Bounds on the charge gap of acepentalene in the Hubbard model

The molecule is C₁₀H₆, with the SMILES C1=CC2=C3C1=CC=C3C=C2. Its 10 carbons, numbered in that order, have one π orbital each, and the 12 bonds are 1–2–…–10, 1–5, 3–10 and 4–8. The Hamiltonian is H = −t Σ hᵢⱼ + U Σ nᵢ↑nᵢ↓, where hᵢⱼ = Σσ (c†ᵢσ cⱼσ + h.c.) hops along a bond. Here t = 1 and U = 8, so energies are in units of t.

E(N) is the lowest energy of this finite lattice model with N π electrons and any spin. We bound Δ = E(11) + E(9) − 2E(10), the model's ionization energy less its electron affinity.

Bounds are rounded outwards (lower ones down, upper ones up). Differences and percentages come from the printed numbers.

The Hückel levels are −2.5141, −1.5321 (twice), −0.5720, −0.3473 (twice), 1, 1.8794 (twice) and 2.0861, so 10 free electrons leave an open shell, with two in the two orbitals at −0.3473.

energy | N = 9 | N = 10 | N = 11 | second difference
free electrons | −12.6479 | −12.9952 | −13.3425 | 0.0000
least interaction energy | 0 | 0 | 8 | 8
best determinant found (upper bounds) | −3.930 | −2.483 | 4.107 | 5.143
Lanczos vector (upper bounds) | −5.274 | −3.511 | 2.453 | 4.201

The Lanczos vectors have spins 1/2, 0 and 1/2. To prove Δ > 0, lower bounds on E(9) and E(11) must add up to more than 2×(−3.511) = −7.022. For each N we minimize ⟨H⟩ over moments for which ⟨A†B⟩ is a positive semidefinite matrix and ⟨A†(Σnᵢ − N)⟩ = 0, averaging over the six permutations of the atoms that preserve H, and verify the dual solution in interval arithmetic. For N = 9 and 11 every multiplet has a member with total Sᶻ = ½, so that is fixed too. Rung 0 draws A and B from 1, cᵢσ, nᵢ, nᵢ↑nᵢ↓, cᵢ↑cᵢ↓ and the spins Sᵢ, and each later rung adds a family, all together with adjoints, spin-rotated images and i ↔ j.

rung | added | most moments | seconds | E(9) ≥ | E(10) ≥ | E(11) ≥ | Δ ≥ | Δ ≤
0 | – | 127 | 0.3 | −12.547 | −12.886 | −5.343 | −10.868 | 22.951
1 | nᵢ↓cᵢ↑ on the 10 atoms | 179 | 0.4 | −7.181 | −5.006 | 0.743 | 0.584 | 7.191
2 | Sᶻᵢcⱼ↑ + S⁻ᵢcⱼ↓ on the 12 bonds | 409 | 1.4 | −6.317 | −4.137 | 1.570 | 2.275 | 5.453
3 | Sᶻᵢcₖ↑ + S⁻ᵢcₖ↓ on the 18 pairs i, k two bonds apart | 1061 | 11 | −6.118 | −3.894 | 1.825 | 2.729 | 4.967
4 | nᵢcⱼ↑ on the 12 bonds | 1604 | 34 | −6.001 | −3.890 | 1.926 | 2.947 | 4.959
5 | Sᶻᵢ(nⱼ↓ − ½)cⱼ↑ + S⁻ᵢ(nⱼ↑ − ½)cⱼ↓ on the 12 bonds | 2295 | 76 | −5.824 | −3.798 | 2.057 | 3.255 | 4.775
6 | three-site density matrices, ρ ⪰ 0 on the 18 connected triples | 2537 | 98 | −5.719 | −3.762 | 2.131 | 3.434 | 4.703
7 | c†ᵢσ cⱼσ′ and cᵢσ cⱼσ′ on the 12 bonds | 2775 | 129 | −5.719 | −3.762 | 2.131 | 3.434 | 4.703

Rung 1 is the first to prove Δ > 0. By the last, 10 electrons are favoured over both 9 and 11 for every chemical potential between −3.511 + 5.719 = 2.208 and 2.131 + 3.511 = 5.642. Rung 3 shows that the determinants' 5.143 is too high. The last brackets on the three energies are 0.445, 0.251 and 0.322 wide, which makes that on Δ 1.269 wide, or 30% of the trial states' |Δ|.

Rung 7 gives these bounds when it is told less about the sector.

rung 7 with | E(9) ≥ | E(10) ≥ | E(11) ≥ | Δ ≥ | Δ ≤
no condition on Sᶻ | −5.735 | −3.762 | 2.087 | 3.374 | 4.703
only ⟨Σnᵢ⟩ = N | −5.735 | −3.762 | 2.086 | 3.373 | 4.703

These are some of the last rung's uncertified moments, with the symmetry-averaged trial states' in brackets.

moment | N = 9 | N = 10 | N = 11
⟨n₁⟩ | 0.920 (0.930) | 1.000 (1.000) | 1.071 (1.068)
⟨n₃⟩ | 0.877 (0.867) | 0.999 (0.999) | 1.128 (1.131)
⟨n₄⟩ | 0.850 (0.820) | 1.000 (1.000) | 1.190 (1.200)
Σ⟨nᵢ↑nᵢ↓⟩ | 0.331 (0.315) | 0.422 (0.394) | 1.348 (1.343)

For other values of U rung 6 gives:

U | E(9) | E(10) | E(11) | Δ ≥ | trial Δ | Δ ≤
1 | [−10.935, −10.797] | [−10.861, −10.729] | [−10.549, −10.493] | −0.026 | 0.168 | 0.432
2 | [−9.614, −9.334] | [−9.076, −8.788] | [−8.108, −7.959] | −0.146 | 0.283 | 0.859
4 | [−7.734, −7.301] | [−6.466, −6.114] | [−4.035, −3.756] | 0.459 | 1.171 | 1.875
16 | [−4.226, −3.901] | [−1.955, −1.825] | [11.694, 11.947] | 11.118 | 11.696 | 11.956